Exactly solvable pieces for the spin-1 Heisenberg model on the square lattice

Spins 1 sit on the infinite square lattice. Its 2D cell has one site (A), and A(1,0) is A shifted by (1,0) cells. Each cell's two bonds are equivalent, with J = 1: A–A(1,0), A–A(0,1).
H = Σ J Sᵢ·Sⱼ counts each bond once, with ħ = 1. Bound the ground-state energy per site, e.

Decimal bounds are rounded outwards (lower ones down, upper ones up). Gaps and percentages come from the printed numbers.

Let c be the mean of ⟨S·S⟩ over the bonds. There are 2 bonds per site, so e = 2c. An operator inequality on a small piece, averaged over its symmetry copies, constrains c in any state. Minimizing e under such constraints gives a lower bound. A piece's sites are numbered as listed, and a sum of spins shares its letter with its quantum number.

Single bonds allow −2 ≤ c ≤ 1, so e ≥ −4, with the optimum c = −2.

Stars.
(a) On the four-arm star {A, A(1,0), A(−1,0), A(0,1), A(0,−1)}, K = S₂+S₃+S₄+S₅ and T = S₁+K give S₁·K = (1/2)T(T+1) − (1/2)K(K+1) − 1, with minimum −5 at (K, T) = (4, 3) (next −4 at (3, 2), then −3 at (2, 1)). Its four bonds give 4c ≥ −5, which the last optimum's −8 violates.
By (a), e = (1/2)(4c) ≥ −5/2, now at c = −5/4.

Complete multipartite pieces.
(b) On the square {A, A(1,1), A(1,0), A(0,1)} (opposite corners first), K = S₁+S₂, L = S₃+S₄ and T = K+L give K·L = (1/2)T(T+1) − (1/2)L(L+1) − (1/2)K(K+1), with minimum −6 at (K, L, T) = (2, 2, 0) (next −5 at (2, 2, 1)). Its four bonds give 4c ≥ −6, which the last optimum's −5 satisfies.
They gain nothing, as c = −5/4 still satisfies the one inequality kept for these pieces.

Trial states give upper bounds.
Put A up, reversing with each step along the first or second axis. Then 2 of 2 bonds are antiparallel, so c = −1 and e ≤ −2.
On each antiparallel bond, with i up and j down, now apply exp(−2iθ SˣᵢSʸⱼ), and write s = sin θ, u = cos θ. These gates commute, and a partner of spin S shortens a site's mean spin by u^(2S). Summing 2S over a site's partners gives m = 8. With g = uᵐ⁻¹, a gated bond's ⟨S·S⟩ is multiplied by gᵢgⱼ + s(gᵢ + gⱼ):
  c = −u¹⁴ − 2su⁷
At s = 0.13, c ≈ −1.13247 and e ≤ −2.2649.

Each row keeps the pieces above it, except in the last column. Gaps run from the exact fractions above to the −2.2649 of the gated state, relative to its magnitude.
pieces added | inequalities kept for these pieces (the strongest for each left side) | e ≥ | gap | e ≥ from these and single bonds
single bonds | 2 | −4.0000 | 77% | −4.0000
stars | 1 | −2.5000 | 10% | −2.5000
complete multipartite pieces | 1 | −2.5000 | 10% | −3.0000
The last column also rests on:
  for complete multipartite pieces, e = (1/2)(4c) ≥ −3

So −2.5000 ≤ e ≤ −2.2649.